A relativistic kinetic energy with a linear-plus-quartic potential on the line

(a) A particle on the line has H = √(p² + M²) + V with M = 0 and V = x⁴/4 + |x| (ħ = c = 1). Enclose its lowest energy E₀.
(b) Enclose its lowest energy E₀ among odd states. The rest is as in (a).

Bounds are rounded outwards (lower ones down, upper ones up), and Kato's constant is rounded down. Gaps and percentages come from the rounded numbers as printed.

(a) As e^(−t|p|) preserves positivity, Barta's |p| ≥ (|p|φ)/φ holds for φ > 0. On the Poisson kernel b(b² + x²)^(−1), |p| acts as −∂/∂b. Take x > 0, since all terms are even.

φ = (225/256 + x²)^(−1) gives |p| ≥ (15/16 − 16x²/15)/(225/256 + x²). With U = V + (15/16 − 16x²/15)/(225/256 + x²),
  (256x² + 225)(U − 21/20) = 64x⁶ + 225x⁴/4 + 256x³ − 8128x²/15 + 225x + 15/4 = (x − 3/4)²(64x⁴ + 33536x³/405 + 18752x²/135 + 3760x/9 + 20/3) + 5344x⁵/405 + 2999x⁴/540 ≥ 0
so E₀ ≥ 21/20 = 1.05.

Upper bound. The state ψ = e^(−a²x²/2) has ⟨H⟩ = a/√π + 3/(16a⁴) + 1/(√π·a). That is least near a = 1.28, and a = 4/3 gives E₀ ≤ 4/(3√π) + 243/4096 + 3/(4√π) < 1.235.

So 1.050 ≤ E₀ ≤ 1.235, a gap of 15% of the height above M + min V (1.23). Numerically (uncertified) E₀ ≈ 1.2288. On the same scale the lower bound misses it by 15%, and the upper by 0.50%.

(b) Writing ψ = xf(|x|) makes f a radial function in 3 dimensions, on which |p| acts as it does there. On the Poisson kernel b(b² + x²)^(−2), and on its integral over b, |p| acts as −∂/∂b.

Kato's inequality has the constant 2/π > 5/8 here, so |p| ≥ (5/8)/x. With U = V + (5/8)/x,
  x(U − 13/8) = x⁵/4 + x² − 13x/8 + 5/8 = (x − 2/3)²(x³/4 + x²/3 + x/3 + 4511/3552) + (841/31968)(x − 44/29)² ≥ 0
so E₀ ≥ 13/8 = 1.625.

φ = (16/25 + x²)^(−1) gives |p| ≥ (8/5)/(16/25 + x²). With U = V + (8/5)/(16/25 + x²),
  (25x² + 16)(U − 107/50) = 25x⁶/4 + 4x⁴ + 25x³ − 107x²/2 + 16x + 144/25 = (x − 4/5)²(25x⁴/4 + 10x³ + 16x² + 221x/5 + 299/50) + (x − 34/25)² + 52/625 ≥ 0
so E₀ ≥ 107/50 = 2.14.

φ = (36/25 + x²)^(−2) gives |p| ≥ (18/5 − 5x²/6)/(36/25 + x²). With U = V + (18/5 − 5x²/6)/(36/25 + x²),
  (25x² + 36)(U − 47/20) = 25x⁶/4 + 9x⁴ + 25x³ − 955x²/12 + 36x + 27/5 = (x − 9/10)²(25x⁴/4 + 45x³/4 + 387x²/16 + 1600x/27 + 20/3) + 179x³/1080 + 3959x²/4800 ≥ 0
so E₀ ≥ 47/20 = 2.35.

Upper bound. The state f = e^(−a²x²/2) has ⟨H⟩ = 2a/√π + 15/(16a⁴) + 2/(√π·a). That is least near a = 1.45, and a = 3/2 gives E₀ ≤ 3/√π + 5/27 + 4/(3√π) = 5/27 + 13/(3√π) < 2.631.

So 2.350 ≤ E₀ ≤ 2.631, a gap of 11% of the height above M + min V (2.63). Numerically (uncertified) E₀ ≈ 2.6251. On the same scale the lower bounds 1.625, 2.140 and 2.350 miss it by 38%, 18% and 10%, and the upper by 0.22%.